Using the spin of an open shell in a 2-RDM bound: 7 electrons in 6 orbitals of nitrogen difluoride with its N–F3 bond stretched to 2.40 Å

Nitrogen difluoride (F₂N, SMILES F[N]F, with its heavy atoms numbered from the left), with its N–F3 bond stretched from 1.33 to 2.40 Å. Bond lengths in Å: F1–N 1.33. We keep 7 electrons in 6 atom-centred combinations of ROHF/cc-pVDZ orbitals of the doublet, and freeze the other 18. They are 1 = sp(F1→N), 2 = sp(N→F1), 3 = p(N→F3), 4 = p(F3→N), 5 = s(N), 6 = pz(N).

H = Σ h_pq E_pq + ½ Σ (pq|rs)(E_pq E_rs − δ_qr E_ps), where E_pq = a_p†a_q + b_p†b_q, and a and b annihilate up and down electrons. Our bounds are for this finite model, defined by these rounded integrals, with h_pq = h_qp, (pq|rs) = (qp|rs) = (rs|pq) and all others zero. Repulsion integrals under 2 were replaced by their mean field. All energies are in millihartree.
h11 = −3524, h22 = −3956, h33 = −3629, h44 = −2223, h55 = −4002, h66 = −3667, h12 = −525, h13 = −7, h14 = 1, h15 = −172, h23 = −23, h24 = 1, h25 = −233, h34 = 18, h35 = −74, h45 = −20
(11|11) = 1138, (11|22) = 550, (11|33) = 440, (11|44) = 197, (11|55) = 376, (11|66) = 449, (22|22) = 877, (22|33) = 681, (22|44) = 231, (22|55) = 677, (22|66) = 701, (33|33) = 696, (33|44) = 254, (33|55) = 667, (33|66) = 640, (44|44) = 855, (44|55) = 234, (44|66) = 229, (55|55) = 761, (55|66) = 687, (66|66) = 728
(12|12) = 18, (13|13) = 4, (15|15) = 7, (16|16) = 4, (23|23) = 48, (25|25) = 87, (26|26) = 50, (34|34) = 4, (35|35) = 124, (36|36) = 35, (56|56) = 130
(11|12) = 17, (11|13) = −3, (11|14) = −3, (11|15) = −49, (11|23) = 3, (11|25) = 77, (11|34) = −18, (11|35) = −6, (22|12) = 33, (22|14) = −2, (22|15) = 12, (22|23) = 4, (22|25) = 68, (22|34) = −16, (33|12) = 5, (33|15) = 11, (33|23) = 6, (33|25) = 17, (33|34) = −12, (33|35) = 21, (44|14) = 3, (44|15) = 3, (44|23) = 7, (44|25) = −4, (44|34) = −4, (44|35) = 38, (44|45) = −9, (55|12) = −7, (55|13) = 3, (55|15) = 26, (55|23) = −11, (55|25) = −54, (55|34) = −13, (55|35) = −15, (66|12) = 5, (66|15) = 11, (66|25) = 20, (66|34) = −14, (66|35) = 3
(12|25) = 20, (12|35) = −2, (13|23) = −2, (15|25) = −13, (16|26) = −2, (23|24) = −2, (23|25) = 3, (23|35) = 31, (25|34) = −2, (25|35) = −8, (26|36) = 3, (26|56) = 34, (34|35) = 5, (35|45) = −3, (36|56) = 7

How cheaply can we narrow the window on the energy E of the lowest doublet, and how much comes from its spin alone? The variational 2-RDM (two-electron reduced density matrix) lower bound, or bootstrap, is a semidefinite program. Its unknowns are the one- and two-body moments (expectation values), and it minimizes ⟨H⟩ under conditions that the true state meets. The moments that it finds, the minimizer, need not be those of any state. They can be taken real, and averaged over spin rotations and the changes of orbitals' signs that leave H unchanged. For an open shell, averaging over rotations makes the program smaller but the bound weaker. We start with the sum rules ⟨N⟩ = 7, ⟨E_pq N⟩ = 7⟨E_pq⟩ and ⟨S²⟩ = ¾, and with ⟨O†O⟩ ≥ 0 for every O that removes two electrons (the P condition), adds two (Q) or moves one (G). Our plan from the start is to take the state with Sz = S in place of the average over rotations. In the first step we compare that with some cheap conditions, and then we set a target for the gap. At each later step we try further conditions, going on to larger ones, up to a limit, if none gains much. We shortlist them by their results, and from that list keep the cheapest that meets the target, or else the cheapest that gains at least nine tenths as much as the best.

For orbital 1, say, α1 = a1†a1, β1 = b1†b1, n1 = E11, q1 = n1 − 1, S1 is its spin, and s1 projects on single occupation. A configuration lists the number of electrons in each orbital. The upper bound comes from a trial state, here the lowest doublet eigenvector, at −15887.48. Its main configurations, with their weights rounded down, are 111121 50.2%, 201121 33.8%, 021121 7.2%, 110221 3.7%, 200221 1.9%, 020221 0.68%. Numbers are computed in floating point unless they are called proved. Proved bounds are rounded outwards. Unproved energies and gains can be off by 1 in their last digit, as we round them so that they add up. Working uses the printed numbers, an expectation value given without working uses the unrounded moments, and a 0 may be a small number rounded.

Step 1. P, Q and G give −15897.99, which leaves a gap of 10.51. We show a few of the moments, rounded, in units of 10⁻⁴. We mostly pick ones that differ a lot from the trial state's, or that a test below depends on.
moment | meaning | trial state | minimizer
s3 | p(N→F3) singly occupied | 9187 | 9048
S1·S2 | spin correlation of sp(F1→N) and sp(N→F1) | −4100 | −4153
S2·S4 | spin correlation of sp(N→F1) and p(F3→N) | −181 | −379
S3·S4 | spin correlation of p(N→F3) and p(F3→N) | −5464 | −6465
S4·S6 | spin correlation of p(F3→N) and pz(N) | −3594 | −2491
E43 | an electron from p(N→F3) to p(F3→N) | 4291 | 4837
E35² | a pair from s(N) to p(N→F3) | −157 | −338
Against the trial state, the minimizer changes the terms of H that move no electrons by +0.8. Among the others, it saves most on moving an electron from p(N→F3) to p(F3→N) (−6.2), then a pair from s(N) to p(N→F3) (−2.2), then an electron from s(N) to sp(N→F1) (−2.0).

To find the numbered tests, we scan thousands of simple inequalities and equations at the minimizer, and pick a few that it breaks, favouring short ones with a large estimated gain.

Erdahl's T2 condition is ⟨O†O + OO†⟩ ≥ 0 for any sum O of products of a creator followed by two annihilators. The three-body terms cancel.
(1) This tests the spins and occupations of p(N→F3), p(F3→N) and pz(N) with the T2 operators u = E63a4 and v = E64a3, writing (u,v) for ⟨u†v + vu†⟩.
(u,u) = ⟨½ + ½ q3q4 − ½ q3q6 − ½ q4q6 − 2 S3·S6⟩ = 5000 + ½(−821) − ½(−12) − ½(5) − 2(2172) = 249
(v,v) = ⟨½ + ½ q3q4 − ½ q3q6 − ½ q4q6 − 2 S4·S6⟩ = 5000 + ½(−821) − ½(−12) − ½(5) − 2(−2491) = 9575
(u,v) = ⟨−¼ − ¼ q3q4 + ¼ q3q6 + ¼ q4q6 − S3·S4 + S3·S6 + S4·S6⟩ = −2500 − ¼(−821) + ¼(−12) + ¼(5) − (−6465) + 2172 + (−2491) = 3849.5
For O = 4u − v, (O,O) = 16(249) + 9575 − 8(3849.5) = −17237, which is impossible. The trial state gives 3160.

(2) W = 3 S3·S4 − 5 S3·S6 vanishes unless p(N→F3) has an unpaired electron. If only orbital 4 has one too, W ≥ −9/4, and if only 6 has, W ≥ −5/4. If both have, W is −½ in the quartet and −3 or 4 in the doublets. So W ≥ −3 s3.
⟨3 s3 + 3 S3·S4 − 5 S3·S6⟩ = 3(9048) + 3(−6465) − 5(2172) = −3111, which is impossible. The trial state gives 355.

(3) An odd number of electrons in p(F3→N) leaves a net spin. With Y = q4 and T = 2 S1 + 2 S2 + S4, Y + 2Tz is odd, so its square is at least 1, and averaging over rotations gives 3Y² + 4T² ≥ 3.
⟨Y²⟩ = ⟨1 − s4⟩ = 10000 − 9104 = 896
⟨T²⟩ = ⟨3 s1 + 3 s2 + ¾ s4 + 8 S1·S2 + 4 S1·S4 + 4 S2·S4⟩ = 3(5566) + 3(5557) + ¾(9104) + 8(−4153) + 4(298) + 4(−379) = 6649
⟨3Y² + 4T² − 3⟩ = 3(896) + 4(6649) − 30000 = −716, which is impossible. The trial state gives 691. Mixing in 716/1407 ≈ 51% of the trial state would repair it, so alone it can close at most that much of the gap.

T1 is like T2, but for products of three annihilators. T2′ extends T2 by letting each of its two squares add its own single annihilators, on any of the same orbitals, to O. Braces limit O to some orbitals. Three sets in braces give the orbitals for each of O's three factors. Doublet or quartet limits O to that spin. We can ask that a few orbitals have a positive reduced density matrix, with only the electron numbers and spins that the other orbitals can complete. Its higher moments are new unknowns, shared with any other condition on those orbitals.
A condition's cost is its number of Lagrange multipliers: one for an equation or inequality, and r(r + 1)/2 for each spin block with r rows, which makes 2034 for P, Q and G. Its least eigenvalue is that of its matrix at the current minimizer, in the moments' units, with a row for each distinct product of operators. Its gain is the rise in the bound when we add it and solve again. A density matrix has a row for each allowed state. Higher moments are chosen to make the least eigenvalue as large as possible, even where kept conditions share them.
Instead of averaging over rotations, we can take the member |ψ⟩ of the multiplet with Sz = S. Its up and down moments are then separate unknowns, the sum rules say that N↑ − 4, N↓ − 3 and S₊ = Σ a_p†b_p annihilate it, and each block has one change in Sz instead of one spin.
To search for good orbitals for a type of condition, we estimate the gains of many choices, solve with up to three of the most promising, and list the best. Other candidates may just take the orbitals of a numbered test. In all we solve with 16 conditions, and list 10.
condition | cost | least eigenvalue | gain
(2) alone | 1 | – | 1.75
(3) alone | 1 | – | 0.07
density matrix of {3,4,6} | 104 | −56 | 2.47
density matrix of {1,2,4} | 104 | −2.5 | 1.40
(2) for every choice of orbitals | 120 | – | 1.75
doublet T2 on {3,4,6} | 378 | −729 | 2.23
T2′ on {3,4,6} | 606 | −775 | 2.30
quartet T2 on {1,2,3,5}†{1,3,4,5}{2,3,4,5} | 820 | −55 | 1.86
T1 on {1,4,5}{2,3,5,6}{2,3,5,6} | 1110 | −493 | 4.29
P, Q and G for Sz = S | 5772 | – | 5.93
Taking Sz = S gains most in this table, but we put a low cap on the others' cost. Adding all of T1 instead would gain 6.25 at a cost of 2695. As planned, we take Sz = S from now on, and the gap falls to 4.58. We set a target of 0.7.

Step 2.
moment | meaning | trial state | minimizer
α1 − β1 | spin density of sp(F1→N) | −240 | −336
α2 − β2 | spin density of sp(N→F1) | 264 | 359
S2·S3 | spin correlation of sp(N→F1) and p(N→F3) | 164 | 329
S2·S4 | spin correlation of sp(N→F1) and p(F3→N) | −181 | −397
E25² | a pair from s(N) to sp(N→F1) | −488 | −652

(4) In a doublet, the spins of p(N→F3) and pz(N) are correlated equally along every axis, since S3·S6 − 3 S3z S6z has spin 2, which can't couple ½ to ½.
⟨S3·S6 − 3 S3z S6z⟩ = ⟨−½ α3α6 + ½ β3α6 + ½ α3β6 − a3†b6†b3a6 − ½ β3β6⟩ = −½(6197) + ½(2332) + ½(935) − (−1396) − ½(15) = −76.5, which is impossible.

Spin-resolved P, Q and G count only the part of O|ψ⟩ whose spin equals its Sz = M ≥ 0. With O′ = [S₊, O] and O″ = [S₊, O′], its squared norm is ⟨O†O⟩ − ⟨O′†O′⟩/(2M + 2) + ⟨O″†O″⟩/(2(2M + 2)(2M + 3)).
(5) O = 2 a1†b4† + b1†a4† leads to M = ½, and has O′ = 3 a1†a4† and O″ = 0.
⟨O†O⟩ = ⟨5 − 4 α1 − β1 − α4 − 4 β4 + β1α4 + 4 α1β4 − 4 a1†b4†b1a4⟩ = 50000 − 4(6268) − 6605 − 3841 − 4(6802) + 2380 + 4(4137) − 4(−158) = 6834
⟨O′†O′⟩ = ⟨9 − 9 α1 − 9 α4 + 9 α1α4⟩ = 90000 − 9(6268) − 9(3841) + 9(2483) = 21366
So the part with that spin has a squared norm proportional to 3⟨O†O⟩ − ⟨O′†O′⟩ = 3(6834) − 21366 = −864, which is impossible. The trial state gives 730. So alone it can close at most 864/1594 ≈ 54% of the gap.

The quadrupole sum rules say that all two-body operators of spin 2 have zero expectation in a doublet.
We solve with 14 conditions, and list 10.
condition | cost | least eigenvalue | gain
(5) alone | 1 | – | 0.05
quadrupole sum rules | 120 | – | 0.76
T2′ on {4,5} | 216 | −4.4 | 0.00
density matrix of {1,2,4} | 218 | – | 1.16
T1 on {1}{1,2,5}{2,3,5} | 222 | −38 | 0.80
T1 on {1,2,4,5} | 620 | −50 | 0.91
T2 on {1,2}†{1,2}{3,4} | 672 | −78 | 0.48
spin-resolved P | 786 | −80 | 0.20
spin-resolved Q | 786 | −135 | 0.44
spin-resolved G | 3294 | −141 | 1.35
We keep spin-resolved G, and the gap falls to 3.23.

Step 3. The unit is now 10⁻⁵.
moment | meaning | trial state | minimizer
α3 − β3 | spin density of p(N→F3) | 47569 | 46389
α4 − β4 | spin density of p(F3→N) | −29038 | −28405
S1·S4 | spin correlation of sp(F1→N) and p(F3→N) | 1626 | 3217
S2·S4 | spin correlation of sp(N→F1) and p(F3→N) | −1807 | −3522
E35² | a pair from s(N) to p(N→F3) | −1573 | −2584

(6) In a doublet, the spins of sp(F1→N) and sp(N→F1) are correlated equally along every axis, since 3 S1z S2z − S1·S2 has spin 2, which can't couple ½ to ½.
⟨3 S1z S2z − S1·S2⟩ = ⟨½ α1α2 − ½ β1α2 − ½ α1β2 + a1†b2†b1a2 + ½ β1β2⟩ = ½(475) − ½(29093) − ½(26603) + 27471 + ½(265) = −7, which is impossible.

We solve with 12 conditions, and list 8.
condition | cost | least eigenvalue | gain
quadrupole sum rules | 120 | – | 0.11
T2′ on {1,2} | 216 | 19 | 0.00
density matrix of {1,2,4} | 218 | – | 0.71
T1 on {1,2,3,4} | 620 | −215 | 0.06
T1 on {1,2,3,5} | 620 | −254 | 0.84
T2 on {1,2}†{1,2}{3,4} | 672 | −308 | 0.11
spin-resolved Q | 786 | −77 | 0.10
spin-resolved P | 786 | −2.9 | 0.01
The last addition has cut the gain of the quadrupole sum rules from 0.76 to 0.11. We keep T1 on {1,2,3,5}, and the gap falls to 2.39.

Step 4. The unit is now 10⁻⁴.
moment | meaning | trial state | minimizer
α3 − β3 | spin density of p(N→F3) | 4757 | 4673
α4 − β4 | spin density of p(F3→N) | −2904 | −2859
S1·S4 | spin correlation of sp(F1→N) and p(F3→N) | 163 | 274
S2·S4 | spin correlation of sp(N→F1) and p(F3→N) | −181 | −291
E43 | an electron from p(N→F3) to p(F3→N) | 4291 | 4373
Against the trial state, the minimizer changes the terms of H that move no electrons by −0.70. Among the others, it saves most on moving an electron from p(N→F3) to p(F3→N) (−0.91), then a pair from s(N) to sp(N→F1) (−0.80), then a pair from s(N) to p(N→F3) (−0.74).

(7) In a doublet, the spins of sp(N→F1) and p(F3→N) are correlated equally along every axis, since S2·S4 − 3 S2z S4z has spin 2, which can't couple ½ to ½.
⟨S2·S4 − 3 S2z S4z⟩ = ⟨−½ α2α4 + ½ β2α4 + ½ α2β4 − a2†b4†b2a4 − ½ β2β4⟩ = −½(1415) + ½(1459) + ½(2607) − 198 − ½(2280) = −12.5, which is impossible.

We solve with 29 conditions, and list 12. From a long list like this one we also drop some at random, but never the best of all.
condition | cost | least eigenvalue | gain
quadrupole sum rules | 120 | – | 0.13
density matrix of {1,2,4} | 218 | – | 0.39
T1 on {1,3,4,5} | 620 | −11 | 0.07
spin-resolved Q | 786 | −12 | 0.09
spin-resolved P | 786 | −6.6 | 0.00
T1 on {3,4}{4,5}{1,2,4,5} | 812 | −16 | 0.10
density matrices of {1,2,3}, {1,2,4}, {1,2,5} and {3,4,5} | 872 | – | 0.62
T1 on {1,2,3,4,5} | 2660 | −29 | 0.44
T2 on {1,2,3}†{2,3,4}{1,2,3,4} | 4374 | −24 | 0.12
T1 on {1,4}{1,2,3,5,6}{2,3,4,5,6} | 4694 | −28 | 0.35
all of T1 | 8610 | −30 | 0.67
T2′ on {1,2,3,4}†{2,3,4}{1,2,3,4} | 9156 | −31 | 0.27
We keep the density matrices of {1,2,3}, {1,2,4}, {1,2,5} and {3,4,5}, and the gap falls to 1.77.

Step 5.
moment | meaning | trial state | minimizer
s3 | p(N→F3) singly occupied | 9187 | 9145
α3 − β3 | spin density of p(N→F3) | 4757 | 4686
α6 − β6 | spin density of pz(N) | 8083 | 8117
S4·S6 | spin correlation of p(F3→N) and pz(N) | −3594 | −3544
E25 | an electron from s(N) to sp(N→F1) | 85 | 90

The Brillouin conditions are ⟨[H, E_pq]⟩ = 0, which holds in any eigenstate.
We solve with 10 conditions, and list 9.
condition | cost | least eigenvalue | gain
Brillouin conditions | 15 | – | 0.01
quadrupole sum rules | 120 | – | 0.08
spin-resolved Q | 786 | −5.7 | 0.07
spin-resolved P | 786 | −1.7 | 0.01
density matrices of {1,4,6}, {1,5,6}, {2,3,6} and {2,4,6} | 872 | – | 0.02
T1 on {1,3,4,5,6} | 2660 | −4.6 | 0.04
all of T1 | 8610 | −18 | 0.41
T2′ on {1,2,3,5} | 9912 | −15 | 0.52
T2′ on {1,2,3,5}†{2,3,4,5}{1,2,3,4,5} | 23102 | −29 | 1.17
We keep T2′ on {1,2,3,5}†{2,3,4,5}{1,2,3,4,5}, and the gap falls to 0.60.

That meets the target. All three spin-resolved conditions and the quadrupole sum rules, in place of our additions, would leave 3.01. Leaving out each addition in turn would lose 0.13, 0.01, 0.06 and 1.17. So the density matrices of {1,2,3}, {1,2,4}, {1,2,5} and {3,4,5}, the costliest that the target can spare, could now be dropped, which would save 872 and leave a gap of 0.66. For comparison, P, Q and G for Sz = S would leave 2.08 with all of T1 at a cost of 8610, or 0.07 with all of T2′ at a cost of 109632.

For the conditions that we kept, the Lagrange multipliers write H as a constant plus terms with nonnegative expectation values (a sum-of-squares certificate, too long to print). Rounding them and the trial state, checking in exact arithmetic and rounding the result outwards proves −15888.08 ≤ E ≤ −15887.47.
Evaluating the certificate in the trial state shows where the remaining gap is, rounded so as to add up: 0.01 in P, 0.05 in Q, 0.04 in G, 0.14 in spin-resolved G, 0.02 in T1 on {1,2,3,5}, 0.09 in the density matrices of {1,2,3}, {1,2,4}, {1,2,5} and {3,4,5} and 0.25 in T2′ on {1,2,3,5}†{2,3,4,5}{1,2,3,4,5}.